Contact forces on a line: energy bounds for AAAABBB with masses 4 : 1

Particles on a continuous line, at zero total momentum, have H = Σpᵢ²/2mᵢ − Σgᵢⱼ δ(xᵢ − xⱼ), with ħ = 1, masses m_A = 4 and m_B = 1, and couplings g_AA = 0, g_AB = 1 and g_BB = 1. Like particles are bosons. Bound the bottom E of the spectrum of AAAABBB, and test its stability.

Bounds given as decimals are rounded outwards (lower ones down, upper ones up), and decimal values of ε down. Percentages come from the printed numbers.

Pairs. If the kinetic energy is shared out as Σaᵢⱼpᵢⱼ², with pᵢⱼ conjugate to xᵢ − xⱼ, each attractive pair contributes at least −g²/4a. With μ the reduced mass, the naive a = 1/(12μ) drops the pairs' overall motion, and Hall and Post's a = (mᵢ + mⱼ)/(2μΣm) does not. Their optimized version also mixes spectators' momenta into each pᵢⱼ (particles are numbered alphabetically). Percentages are gaps to the best upper bound, relative to its size.
The attractive pairs AB and BB get a = (5/48, 1/6) and E ≥ 12 × (−12/5) + 3 × (−3/2) = −333/10 (159%), or a = (25/152, 2/19) and E ≥ 12 × (−38/25) + 3 × (−19/8) ≥ −25.37 (98%). With p₁₅ = (p₁ − p₅)/2 + (13/200)(p₂ + p₃ + p₄) + (1/10)(p₆ + p₇) and p₅₆ = (p₅ − p₆)/2, the shares can be a = (0.2200, 0.2441), rounded down, and E ≥ −16.71 (30%).

Orderings. Cut space into the orderings of the particles, and split each contact's g into shares y and y′ for the two orderings that meet there. In one ordering, give the particles numbers u that step up by y from left to right. Completing the squares |∂ᵢΨ + 2mᵢuᵢΨ|², with Σmu shifted to 0, absorbs those shares and leaves the energy ε = −2[Σmu² − (Σmu)²/Σm], so E ≥ min ε. One choice is y = g/2. Another is Barta's, 2mᵢuᵢ = −∂ᵢ ln ψ for ψ = exp(−Σκᵢⱼ|xᵢ − xⱼ|) with κ = μg, and then ε is ψ's local energy. Mirror images are counted together.
Here κ = 0 (AA), 4/5 (AB) and 1/2 (BB).
ordering | ε for y = g/2 | 2mu from ψ | its ε
AAAABBB | −115/19 | −12/5, −12/5, −12/5, −12/5, 11/5, 16/5, 21/5 | −481/25
AAABABB | −271/19 | −12/5, −12/5, −12/5, 3/5, −4/5, 16/5, 21/5 | −409/25
AAABBAB | −19 | −12/5, −12/5, −12/5, 3/5, 8/5, 4/5, 21/5 | −313/25
AAABBBA | −499/19 | −12/5, −12/5, −12/5, 3/5, 8/5, 13/5, 12/5 | −193/25
AABAABB | −263/19 | −12/5, −12/5, −1, −4/5, −4/5, 16/5, 21/5 | −401/25
AABABAB | −548/19 | −12/5, −12/5, −1, −4/5, 8/5, 4/5, 21/5 | −61/5
AABABBA | −701/19 | −12/5, −12/5, −1, −4/5, 8/5, 13/5, 12/5 | −37/5
AABBAAB | −403/19 | −12/5, −12/5, −1, 0, 4/5, 4/5, 21/5 | −273/25
AABBABA | −731/19 | −12/5, −12/5, −1, 0, 4/5, 13/5, 12/5 | −153/25
AABBBAA | −33 | −12/5, −12/5, −1, 0, 1, 12/5, 12/5 | −97/25
ABAAABB | −191/19 | −12/5, −13/5, −4/5, −4/5, −4/5, 16/5, 21/5 | −457/25
ABAABAB | −404/19 | −12/5, −13/5, −4/5, −4/5, 8/5, 4/5, 21/5 | −361/25
ABAABBA | −533/19 | −12/5, −13/5, −4/5, −4/5, 8/5, 13/5, 12/5 | −241/25
ABABAAB | −500/19 | −12/5, −13/5, −4/5, 0, 4/5, 4/5, 21/5 | −329/25
ABABABA | −44 | −12/5, −13/5, −4/5, 0, 4/5, 13/5, 12/5 | −209/25
ABBAAAB | −301/19 | −12/5, −13/5, −8/5, 4/5, 4/5, 4/5, 21/5 | −361/25
BAAAABB | −55/19 | −21/5, −4/5, −4/5, −4/5, −4/5, 16/5, 21/5 | −577/25
BAAABAB | −196/19 | −21/5, −4/5, −4/5, −4/5, 8/5, 4/5, 21/5 | −481/25
BAABAAB | −12 | −21/5, −4/5, −4/5, 0, 4/5, 4/5, 21/5 | −449/25
Halving is limited by ABABABA, where u = (0, 1/2, 1, 3/2, 2, 5/2, 3) and E ≥ −2[259/4 − (57/2)²/19] = −44 (243%). Barta's choice is limited by BAAAABB, and gives E ≥ −577/25 (80%).

Best shares. Maximizing min ε, with y + y′ ≥ g at each contact, is a convex problem, whose solution is rounded here. The last column compares its multipliers with the orderings' probabilities in the best one-term trial state, each rounded so that they add up to 1.
ordering | y | ε | probability
AAAABBB | 0, 0, 0, 1.06, 0.5, 0.5 | −13.30 | 0.058 / 0.044
AAABABB | 0, 0, 0.54, −0.06, 1.21, 0.5 | −13.50 | 0.061 / 0.049
AAABBAB | 0, 0, 0.58, 0.5, −0.21, 1.38 | −13.44 | 0.051 / 0.052
AAABBBA | 0, 0, 0.61, 0.5, 0.5, −0.38 | −13.34 | 0.030 / 0.045
AABAABB | 0, 0.04, 0.46, 0, 1.25, 0.5 | −13.45 | 0.064 / 0.055
AABABAB | 0, 0.05, 0.42, 0.69, −0.25, 1.4 | −13.16 | 0.056 / 0.057
AABABBA | 0, 0.07, 0.39, 0.74, 0.5, −0.4 | −13.34 | 0.033 / 0.050
AABBAAB | 0, 0.08, 0.5, 0.31, 0, 1.43 | −13.39 | 0.052 / 0.058
AABBABA | 0, 0.1, 0.5, 0.26, 0.88, −0.43 | −13.43 | 0.032 / 0.051
AABBBAA | 0, 0.12, 0.5, 0.5, 0.12, 0 | −13.31 | 0.013 / 0.023
ABAAABB | −0.44, 0.96, 0, 0, 1.26, 0.5 | −13.38 | 0.071 / 0.061
ABAABAB | −0.45, 0.95, 0, 0.73, −0.26, 1.4 | −13.39 | 0.064 / 0.064
ABAABBA | −0.44, 0.93, 0, 0.77, 0.5, −0.4 | −13.39 | 0.040 / 0.056
ABABAAB | −0.45, 0.92, 0.19, 0.27, 0, 1.44 | −13.21 | 0.061 / 0.064
ABABABA | −0.44, 0.9, 0.23, 0.23, 0.9, −0.44 | −13.58 | 0.019 / 0.028
ABBAAAB | −0.41, 0.5, 0.81, 0, 0, 1.44 | −13.45 | 0.060 / 0.064
BAAAABB | 1.44, 0, 0, 0, 1.27, 0.5 | −13.37 | 0.097 / 0.069
BAAABAB | 1.45, 0, 0, 0.75, −0.27, 1.41 | −13.30 | 0.092 / 0.073
BAABAAB | 1.45, 0, 0.25, 0.25, 0, 1.45 | −13.56 | 0.046 / 0.037
So E ≥ −13.58, and with six decimals in y, E ≥ −13.38 (4.2%, 0.1 s).

Upper bounds. The state exp(−Σ c × gap between neighbours) is continuous if each rate c depends only on the two groups that the gap separates, and an ordering then has weight Π1/c, as does its mirror image.
Barta's ψ has c = 12/5 (A|AAABBB), 21/5 (B|AAAABB), 24/5 (AA|AABBB), 5 (AB|AAABB), 37/5 (BB|AAAAB), 36/5 (AAA|ABBB), 29/5 (AAB|AABB), 33/5 (ABB|AAAB) and 48/5 (BBB|AAAA), and the weighted mean of its ε gives E ≤ −11.20. Rates (4.1, 3.6, 6.9, 6.2, 6.5, 8.4, 7.6, 7.7, 8.6) give −12.70, and a sum of six such terms gives −12.84 (7.3 s).

Result. The same method bounds the fragments, whose energies are the break-up thresholds. For the whole cluster, −13.38 ≤ E ≤ −12.84. The thresholds obey E(AAABBB) ≥ −9.58, E(AAAABB) ≥ −6.94, E(AABBB) + E(AA) ≥ −6.18 and E(AAABB) + E(AB) ≥ −5.25, and the rest are no lower than the last, so AAAABBB is stable by at least 3.2.